A renormalized lower bound for a spin-½ chain with XXZ, ZXX and X terms

Each site n ∈ ℤ has a spin ½, with Pauli matrices Xₙ, Yₙ, Zₙ, and

H = Σₙ [−XₙXₙ₊₁Zₙ₊₂ − ZₙXₙ₊₁Xₙ₊₂ + 0.5 Xₙ].

Bound the ground-state energy per site, e, by consistent marginals that a matrix-product tensor compresses.

Bounds are rounded outwards (lower ones down, upper ones up). Gaps come from the printed numbers.

Take the matrix-product state with A(↑) = [[5, −1], [1, 1]] and A(↓) = [[−3, −2], [2, −2]]. On the entries 11, 12, 22 of a symmetric M, its transfer map M → ΣAMAᵀ is [[34, 2, 5], [−1, 6, 3], [5, −6, 5]], with leading eigenvalue 34.82. Contracting with the left and right fixed points [[0.854, 0.014], [0.014, 0.146]] and [[0.854, −0.014], [−0.014, 0.146]] (shown rounded) gives ⟨XₙXₙ₊₁Zₙ₊₂⟩ = 0.44954, ⟨ZₙXₙ₊₁Xₙ₊₂⟩ = 0.44954 and ⟨Xₙ⟩ = −0.78910, so e ≤ −1.2936. Bond dimension χ = 48 gives e ≤ −1.35150. The best product state found has −1.18625, which puts the correlation energy at about 0.16525. Gaps to −1.35150, in brackets below, are fractions of that.

Minimizing the energy over density matrices of a window whose left and right marginals agree gives e ≥ −2.062 on 3 sites (430%), −1.585 on 4 (141%), −1.393 on 5 (25%), −1.377 on 6 (15%) and −1.373 on 7 (13%), the last in 2 s.

Beyond six sites, keep only ω = (1⊗W⊗1)ρ(1⊗W⊗1)ᵀ, of side 4χ², where W sends the inner spins to the product of their matrices: ↑↑ → [[24, −6], [6, 0]], ↑↓ → [[−17, −8], [−1, −4]], ↓↑ → [[−17, 1], [8, −4]], ↓↓ → [[5, 10], [−10, 0]], and so on. If R and L multiply in one more spin's matrix on the right and on the left, the next length's ω′ ⪰ 0 has tr_right ω′ = (1⊗R)ω(1⊗R)ᵀ and tr_left ω′ = (L⊗1)ω(L⊗1)ᵀ. The true state meets all these conditions whatever the tensor, so each entry below is a lower bound on e. A column ends when it stalls, closes the gap or grows costly.

sites | side of ρ | the tensor above | a χ = 3 tensor with energy −1.3479 | a χ = 4 tensor with energy −1.3492
8 | 256 | −1.369 (11%), 0.2 s | −1.3570 (3.3%), 0.6 s | −1.3567 (3.1%), 4 s
12 | 4096 | −1.366 (8.8%), 0.3 s | −1.3539 (1.5%), 1 s | −1.3529 (0.85%), 12 s
16 | 65536 | −1.366 (8.8%), 0.4 s | −1.3536 (1.3%), 2 s | −1.3526 (0.67%), 23 s
24 | 2²⁴ | not run | −1.3535 (1.2%), 4 s | −1.35247 (0.59%), 52 s

Compression leaves a gap of 0.00097 at best in this table, 22 times smaller than the 0.02150 of seven full sites. A random χ = 2 tensor gives −1.374 (14%) on 12 sites. Altogether −1.35247 ≤ e ≤ −1.35150. The lower bound comes from the table's entry for 24 sites and χ = 4, and the upper from the state with χ = 48, by separate certificates that are not printed.

uncertified mean | optimum on 24 sites, χ = 4 | a trial state of large χ
XₙXₙ₊₁Zₙ₊₂ | 0.4866 | 0.4851
ZₙXₙ₊₁Xₙ₊₂ | 0.4866 | 0.4851
Xₙ | −0.7587 | −0.7626